Two unequal rooms joined by two doors

The hard box 0 < x < 14, 0 < y < 5 has a thin hard wall at x = 8, open for 0 < y < 1 and 2 < y < 5. Bound the lowest levels of the continuum −∇².

Bounds, including those on the lowest level's shift, are rounded outwards (lower ones down, upper ones up). Gaps, percentages and the shift come from the printed numbers.

Without the wall, the first levels are 221π²/4900 = 0.4451 and 74π²/1225 = 0.5962. With the doors shut, the first is 89π²/1600 = 0.5490. At energy E, the mode sin qy with q = mπ/5 has κ = √(q² − E), and with unit value at the wall and zero at both ends, its slope drops there by D = κ(coth 8κ + coth 6κ).

Weinstein's method lowers the levels by relaxing ψ = 0 on the wall to the single condition ∫gψ dy = 0. Take g = 5 on (1, 1.25), 4 on (1.25, 1.75) and 12 on (1.75, 2), so that G = ∫g sin qy dy = [5 cos(q) − cos(5q/4) + 8 cos(7q/4) − 12 cos(2q)]/q. At E = 0.519:

m | κ | D | G | G²/D ≤
1 | 0.352443i | −1.2694 | 5.1912 | −21.22
2 | 1.0296 | 2.059 | 5.213 | 13.20
3 | 1.742 | 3.484 | 0.514 | 0.08
4 | 2.408 | 4.816 | −3.671 | 2.80
5 | 3.058 | 6.116 | −3.386 | 1.88
6 | 3.7004 | 7.401 | −0.038 | 0.01
7 | 4.339 | 8.678 | 1.980 | 0.46
8 | 4.9747 | 9.949 | 0.752 | 0.06
9 | 5.609 | 11.22 | −1.326 | 0.16
10 | 6.242 | 12.48 | −1.114 | 0.10

The later terms add at most 1.65, for a total of at most −0.82. A negative total means that the constraint removes the one level below E, so λ₁ ≥ 0.519. From above, let ψ solve −∇²ψ = Eψ in each room. Across the doors it is piecewise linear, with 0 at the ends and 1 at 0.5, 5 at 2.5 and 6 at 3.5. Its transform is F = [4 sin(q/2) − 2 sin(q) − 10 sin(2q) + 9 sin(5q/2) + 5 sin(7q/2)]/q². At E = 0.525:

m | κ | D | F | F²D ≤
1 | 0.360854i | −1.630 | 9.106 | −135.1
2 | 1.0267 | 2.0534 | −6.4492 | 85.5
3 | 1.740 | 3.480 | −0.068 | 0.1
4 | 2.4066 | 4.813 | 2.387 | 27.5
5 | 3.057 | 6.114 | 0.811 | 4.1
6 | 3.6996 | 7.399 | −0.112 | 0.1
7 | 4.338 | 8.676 | −0.424 | 1.6
8 | 4.974 | 9.948 | 0.213 | 0.5
9 | 5.608 | 11.22 | 0.781 | 6.9
11 | 6.873 | 13.75 | −0.523 | 3.8

The modes that the table skips have F = 0. The later terms add at most 2.2, for a total of at most −2.8. This has the sign of ∫|∇ψ|² − Eψ², so λ₁ ≤ 0.525. With several functions of each kind the sums become matrices, whose negative eigenvalues count the levels. The first row below starts afresh, with a constant g on each piece of wall and a single hat function in each door, and later rows subdivide these, most finely near the wall's tips.

functions g, ψ | λ₁ | λ₂ | λ₃ | λ₄ | λ₁'s gap/shift | time
1, 2 | 0.516 to 0.532 | 0.623 to 0.638 | 0.914 to 0.945 | 1.263 to 1.308 | 58% | 0.1 s
4, 5 | 0.5200 to 0.5232 | 0.6261 to 0.6290 | 0.9211 to 0.9275 | 1.273 to 1.284 | 12% | 0.1 s
8, 12 | 0.52096 to 0.52171 | 0.6269 to 0.6276 | 0.9228 to 0.9244 | 1.275 to 1.278 | 2.7% | 0.2 s
18, 27 | 0.521253 to 0.521315 | 0.6271 to 0.6273 | 0.9234 to 0.9236 | 1.276 to 1.277 | 0.22% | 0.3 s

The shift of λ₁ from the shut room is 0.02768 to 0.02775, and the table divides by the first. That is 27% of what removing the wall would give, with 80% of it open.